Torsional levels of dichloroacetyl bromide

Let φ be the O–C–C–H dihedral angle of dichloroacetyl bromide (SMILES O=C(Br)C(Cl)Cl). In cm⁻¹, on 2π-periodic functions,

H = −(d/dφ)F(d/dφ) + V, F = 0.242 + 0.002 cos φ − 0.015 cos 2φ − 0.009 cos 3φ,
V = 619 + 163 cos φ − 469 cos 2φ − 368 cos 3φ + 73 cos 4φ − 18 cos 5φ.

V was fitted to MP2/def2-TZVP energies along a relaxed scan (rms error 10 cm⁻¹), and F to the inverse reduced moment of inertia; the rounded numbers define H. Let E₀ < E₁ < … be the levels whose states are even in φ. Bound the ground level E₀ and the spacings above it, and find what they prove about the shape of dichloroacetyl bromide. All claims are about this model, not about experiment.

Bounds, including derived ones, the tabulated min U and any figure marked "at least", are rounded outwards (lower ones down, upper ones up). Percentages come from the printed numbers.

Between 0° and 180°, V peaks at 72° (1351.2) and 180° (446.0). The well at 0° has V = 0.0000 and V″ = 4307.000, so its harmonic quantum is √(2·0.2200000·4307.000) = 43.5325 and its harmonic ground level 21.7663. The well at 140° has V = 143.1802 and V″ = 3621.836, so its harmonic quantum is √(2·0.2333563·3621.836) = 41.1139 and its harmonic ground level 163.7372.

For any S(φ), Barta's inequality with exp S gives E₀ ≥ min U, where U = V − (FS′)′ − FS′². A cosine series S makes U a polynomial in cos φ, whose minimum is checked by Sturm's theorem.

S = 35 cos φ gives U ≈ 466.2 + 168.4 cos φ − 311.2 cos 2φ − 362.7 cos 3φ + 67.8 cos 4φ − 20.8 cos 5φ, with the minima 7.7 at 0° and 8.0 at 136°.

S = 43.11307 cos φ + 13.90568 cos 2φ gives a U with the minima 21.721874 at 0°, 21.721873 at 7° and 138 at 140°.

cosines in S | best min U found | distance to the upper bound 21.722363, relative to the zero-point energy 21.7 | time
1 | 7.7 | 65% | 70 ms
2 | 21.72187 | 0.0023% | 100 ms

Excited levels need another argument. Keep cos mφ for m ≤ M. Within the omitted waves H ≥ 0.22m², and only the first 5 of them couple back, so a finite matrix bounds every level from below. That floor passes E₂ only from m ≈ √(163.5/0.22) = 27.3. The upper ends are Ritz values, and the results after this table use M = 60. Rows that would repeat the one above are left out.

M | E₀ | E₂ | time
10 | [−142, 43] | [5, 271] | 8 ms
20 | [−74, 23] | [24, 164] | 20 ms
30 | [21.54, 21.73] | [80, 164] | 30 ms
40 | [21.722339, 21.722371] | [163.529380, 163.529397] | 40 ms
50 | [21.722362, 21.722363] | [163.529395, 163.529396] | 50 ms

In this table Barta's bound with 2 cosines is passed at M = 40. The lowest harmonic level, 21.7663, is too high by at least 0.043.

With E₁ in [107.8393, 107.8394], the spacing E₁ − E₀ is 86.116 to 86.118. The same truncation works in the other sector, where the bounds are subtracted before rounding. Among sin mφ, the lowest level is 43.217 to 43.218 above E₀. E₀ is about 424.3 below the lowest peak, at 180°.

Which levels belong to the well at 140°? A Ritz vector's residual, over the certified distance to the neighbouring levels, bounds the error in any probability (Davis–Kahan), here by 8×10⁻⁶. The weights from 72° to 180°, with its symmetric images, are:

level | energy | weight
E₀ | [21.722362, 21.722363] | ≤ 0.001
E₁ | [107.8393, 107.8394] | ≤ 0.001
E₂ | [163.529395, 163.529396] | ≥ 0.999

So E₂ is the first of these levels to lie mostly in that range, and it is below the well's rim, 1351.2. That conformer of dichloroacetyl bromide is 141.80 to 141.81 cm⁻¹ above the ground level. Against the well at 0°, the minima alone would say 143.18, and the harmonic levels 141.97.

Gaps and ratios use the printed bounds unless stated. Intermediate decimals and uncertified values are each rounded from full precision.